Comparing four minima of two electrons on charges 1, 1 and 1/2

Two electrons move in the continuum around fixed charges 1, 1 and 1/2. In atomic units Ĥ has their kinetic energy and all Coulomb energies, including C/R among the centres. E(R) is the lowest level of the symmetry named:
(a) X(1), X(2) and X(3) lie on a line in that order, with spacing R, with charges (1, 1, 1/2): ¹Σ⁺ (totally symmetric) of C∞v
(b) X(1), X(2) and X(3) lie on a line in that order, with spacing R, with charges (1, 1/2, 1): ¹Σg⁺ (totally symmetric) of D∞h
(c) X(1) and X(3) are each a distance R from X(2), at an angle of 90°, with charges (1, 1/2, 1): ¹A₁ of C2v
(d) X(1), X(2) and X(3) form an equilateral triangle of side R, with charges (1, 1, 1/2): ¹A₁ of C2v
How do their minima over R compare?

Bounds are rounded outwards (lower ones down, upper ones up). Differences between minima and their percentages come from the printed bounds.

At sizes chosen from an uncertified scan of each curve, correlated Gaussians give upper bounds. Lower bounds come from Bazley's projection of the repulsion, or from Temple's inequality weighted by the inverse kinetic energy, with Bazley's bound on the next level of the same symmetry. Near each minimum:

curve | C | enclosures of E at sizes R
(a) | (1/2)/1 + 1/1 + (1/2)/2 = 1.75 | [−1.16452784, −1.16451903] at 1.521, [−1.16454467, −1.16453561] at 1.53, [−1.16452989, −1.16452107] at 1.54
(b) | 2·(1/2)/1 + 1/2 = 1.5 | [−1.08096097, −1.08095992] at 1.3585, [−1.080962514, −1.080961625] at 1.36, [−1.080960308, −1.080959630] at 1.367
(c) | 2·(1/2)/1 + 1/1.414 ≈ 1.707 | [−1.14831727, −1.14831506] at 1.398, [−1.14832066, −1.14831855] at 1.4, [−1.14831727, −1.14831481] at 1.408
(d) | 2·(1/2)/1 + 1/1 = 2 | [−1.18945473, −1.18945238] at 1.607, [−1.18945918, −1.18945687] at 1.61, [−1.18945527, −1.18945286] at 1.618

Scaling lengths by R turns R²Ĥ into a kinetic energy plus R times a fixed potential, so R²E is concave and lies above its chords. The chords through those sizes bound the minimum, and chords through further ones, which are not listed, show that E is higher in the rest of the range given. Where that range is open at one end or both, bounds without the electrons' repulsion cover what remains.

curve | sizes solved | range | R at the minimum | minimum | above (d)
(a) | 15 | all R | 1.521 to 1.54 | [−1.1645508, −1.16453561] | [0.02490607, 0.02492909] (±0.046%)
(b) | 20 | all R | 1.3585 to 1.367 | [−1.08096858, −1.080961625] | [0.10848829, 0.108503075] (±0.0068%)
(c) | 16 | all R | 1.398 to 1.408 | [−1.1483284, −1.14831855] | [0.04112847, 0.04114615] (±0.021%)
(d) | 15 | all R | 1.607 to 1.618 | [−1.1894647, −1.18945687] | —

The minima are ordered (d) < (a) < (c) < (b). At R = 1.61, (d) is at least 0.02490607 below each of the others anywhere in its range. Nothing is proved about other shapes.